The two lowest ¹D levels of C⁴⁺, with all forces screened at κ = 0.2

Two electrons move in continuous space around a fixed nucleus of charge 6. In atomic units,
H = p₁²/2 + p₂²/2 − 6exp(−0.2r₁)/r₁ − 6exp(−0.2r₂)/r₂ + exp(−0.2r₁₂)/r₁₂.
The ¹D sector has L = 2, even parity and symmetry in the positions of 1 and 2. Its continuum starts at E∞, the screened 1s energy of C⁵⁺. Enclose its lowest levels E₁ ≤ E₂, relative to the binding energies Bₖ = E∞ − Eₖ, taking the bound on E₃ from a homotopy.

Bounds and the final ranges are rounded outwards (lower ends down, upper ends up), but Ritz values along the path to the nearest. Gaps, shortfalls and margins come from the printed numbers, unless stated otherwise.

The start. Dropping exp(−0.2r₁₂)/r₁₂ leaves H(0), two electrons in −6exp(−0.2r)/r. Counting nodes in interval arithmetic gives −16.82936209 ≤ E∞ ≤ −16.82936208. Every other orbital lies above −3.5, and twice that exceeds E∞, so below E∞ one electron stays in 1s. Screening raises a level by between 0 and 1.2:
orbital | Coulomb | screened ≥ | Coulomb + 1.2
3d | −2.0000 | −0.9889 | −0.8000
4d | −1.1250 | −0.2713 | 0.0750
5d | −0.7200 | −0.0382 | 0.4800
There is no 6d level below −0.004.
Adding E∞, the lowest ¹D levels of H(0) are at least −17.8183 (1s3d), −17.1007 (1s4d), −16.8676 (1s5d) and −16.8334 (all the rest).

The homotopy. H(t) = H(0) + t exp(−0.2r₁₂)/r₁₂ increases with t, so a lower bound on a level holds for all later t. Each step picks a t at which level j is still under the known bound ρ on level j + 1, and bounds level j by Temple's inequality, Eⱼ ≥ ⟨H⟩ − σ²/(ρ − ⟨H⟩), for a function of 120 terms with variance σ². It starts from H(0)'s level 4, and rounds each bound down:
t | known | ⟨H(t)⟩ | σ² | new
0.695 | E₄ ≥ −16.8334 | −16.83692 | 1.11e-5 | E₃ ≥ −16.8401
So the index falls from 4 to 3, and that level's Ritz value at t = 1 is −16.8294.

The lowest Ritz values along the path, in the homotopy's space of 120 terms:
t | E₁ | E₂ | E₃
0 | −17.8182 | −17.1006 | −16.8675
0.25 | −17.7042 | −17.0566 | −16.8544
0.5 | −17.5971 | −17.0164 | −16.8437
0.75 | −17.4971 | −16.9801 | −16.8353
1 | −17.4040 | −16.9475 | −16.8294

Temple and Lehmann. Take the bound on E₃ as ρ = −16.8401. No level lies between E₂ and ρ, so (H − E₂)(H + 16.8401) ≥ 0. Any ψ with ⟨H⟩ < −16.8401 and variance σ² then gives E₂ ≥ ⟨H⟩ − σ²/(−16.8401 − ⟨H⟩). Temple's bound uses the second Rayleigh–Ritz function, and Lehmann's the function that maximizes the right-hand side, among
ψ = [w₂²P(Ω) + w₁w₂P(Ω − 2) + w₁²P(Ω − 4)] exp(−6r₁ − 1.2r₂) + [w₂²P(Ω − 2) + w₁w₂P(Ω − 3)] exp(−6r₁ − 6r₂) + (1 ↔ 2),
where wⱼ = xⱼ + iyⱼ, and each P(n) is any polynomial of degree n in r₁, r₂, r₁₂ (absent for n < 0). The table gives the Ritz upper bound, that function's variance, the two lower bounds, and the gap from Lehmann to Ritz.
Ω | terms | Ritz | σ² | Temple | Lehmann | gap/B₂ | seconds
1 | 4 | −16.93 | 0.00994 | −17.05 | −17.04 | 0.93 | 0.02
2 | 12 | −16.941 | 0.0114 | −17.06 | −17.001 | 0.51 | 0.08
3 | 29 | −16.9468 | 0.00261 | −16.972 | −16.960 | 0.11 | 0.2
4 | 59 | −16.94739 | 6.99e-4 | −16.9540 | −16.9492 | 0.015 | 0.4
5 | 107 | −16.94750 | 1.04e-4 | −16.94847 | −16.94769 | 0.0016 | 0.9
6 | 177 | −16.947517 | 1.59e-5 | −16.94767 | −16.947534 | 1.4e-4 | 3
Interval arithmetic certifies −16.947534 ≤ E₂ ≤ −16.947517, and the upper bound gives the scale B₂ ≈ 0.1182.

A certificate of 9 terms:
ψ = (1 − 0.49r₂ + 0.02r₁₂ + 0.075r₂² − 0.0052r₁₂² − 0.013r₂³ + 0.00038r₁₂³) w₂² exp(−6r₁ − 1.2r₂) + (−1.1r₂ + 0.79r₁₂) w₂² exp(−6r₁ − 6r₂) + (1 ↔ 2)
has ⟨H⟩ ≈ −16.9466 and σ² ≈ 0.00214. Subtracting 0.00214/0.1065 gives E₂ ≥ −16.967, which is 0.16 B₂ short of the upper bound. Refitting without each term in turn, with unrounded coefficients, multiplies the shortfall by 9.3, 3.9, 1.2, 1.5, 1.2, 2.0, 1.1, 1.2, 1.5.

What mattered for E₂. With the space at Ω = 5 restricted in one way at a time, the unrounded bounds lie this far from the unrounded Ritz value at Ω = 6, in units of B₂:
restriction | terms | Ritz above | Lehmann below
full space | 107 | 1.2e-4 | 0.0015
without exp(−6r₁ − 6r₂) | 80 | 3.5e-4 | 0.058
no r₁₂ in P | 48 | 7.1e-4 | 0.16
even powers of r₁₂ in P | 68 | 2.1e-4 | 0.077
P linear in r₁₂ | 78 | 1.3e-4 | 0.014
P quadratic in r₁₂ | 95 | 1.2e-4 | 0.0025
only the factor w₂² | 76 | 2.1e-4 | 0.019

Level 1. The lower bound on E₂, rounded down, now serves as ρ = −16.948, with
ψ = [w₂²P(Ω) + w₁w₂P(Ω − 2) + w₁²P(Ω − 4)] exp(−6r₁ − 2.2r₂) + [w₂²P(Ω − 2) + w₁w₂P(Ω − 3)] exp(−6r₁ − 6r₂) + (1 ↔ 2).
Ω | terms | Ritz | σ² | Temple | Lehmann | gap/B₁ | seconds
0 | 1 | −17.21 | 0.371 | −18.7 | −18.7 | 2.6 | 0.02
1 | 4 | −17.377 | 0.0673 | −17.54 | −17.464 | 0.15 | 0.04
2 | 12 | −17.4007 | 0.0207 | −17.447 | −17.415 | 0.025 | 0.1
3 | 29 | −17.4037 | 0.00319 | −17.4108 | −17.4057 | 0.0035 | 0.3
4 | 59 | −17.403969 | 3.67e-4 | −17.40478 | −17.40417 | 3.5e-4 | 0.6
5 | 107 | −17.403990 | 3.25e-5 | −17.404062 | −17.404007 | 3.0e-5 | 2
6 | 177 | −17.4039915 | 2.94e-6 | −17.4039980 | −17.4039931 | 2.8e-6 | 3
At Ω = 2, by the unrounded values, Lehmann gives up about 0.0035 in ⟨H⟩ to cut σ² from 0.0207 to 0.00767. So −17.4039931 ≤ E₁ ≤ −17.4039915, and the upper bound gives the scale B₁ ≈ 0.5746.

A certificate of 8 terms:
ψ = (1 + 0.91r₂ − 0.32r₁r₂ + 0.32r₁r₁₂ + 0.11r₂³ + 0.098r₁r₂r₁₂ − 0.096r₁r₁₂²) w₂² exp(−6r₁ − 2.2r₂) + (0.75r₁₂) w₂² exp(−6r₁ − 6r₂) + (1 ↔ 2)
has ⟨H⟩ ≈ −17.40176 and σ² ≈ 0.00395. Subtracting 0.00395/0.45376 gives E₁ ≥ −17.4105, which is 0.011 B₁ short of the upper bound. Refitted without each term in turn, the shortfall grows by factors of 16, 11, 1.9, 1.9, 5.3, 1.3, 1.3, 1.6.

Where the slack in E₁ is. By quadrature, each range of the larger distance holds these shares of the Ritz function's probability and variance:
max(r₁, r₂) | probability at Ω = 5 | σ² at Ω = 2 | σ² at Ω = 5
below 0.08 | < 0.1% | 0.1% | 1.2%
0.08 to 0.4 | < 0.1% | 44.4% | 47.4%
0.4 to 2 | 43.2% | 40.1% | 42.0%
2 to 6 | 56.7% | 15.2% | 7.2%
above 6 | 0.1% | 0.2% | 2.2%

What the starting level buys:
start at t = 0 | steps in t | E₃ ≥ | margin over E₂'s upper bound, in B₂
E₃ ≥ −16.8676 | none | −16.8676 | 0.68
E₄ ≥ −16.8334 | 0.695 | −16.8401 | 0.91

What follows. One unit of energy is about 27.211 eV, and the approximate values come from the lower ends. The last 2 columns show how far each lower bound falls short of the best upper one, divided by that level's scale.
k | Bₖ | ≈ Bₖ in eV | H(0) | Lehmann
1 | 0.5746294 to 0.5746311 | 15.6 | 0.72 | 2.8e-6
2 | 0.118154 to 0.118172 | 3.22 | 1.3 | 1.4e-4
The third ¹D level is bound by at most 0.011.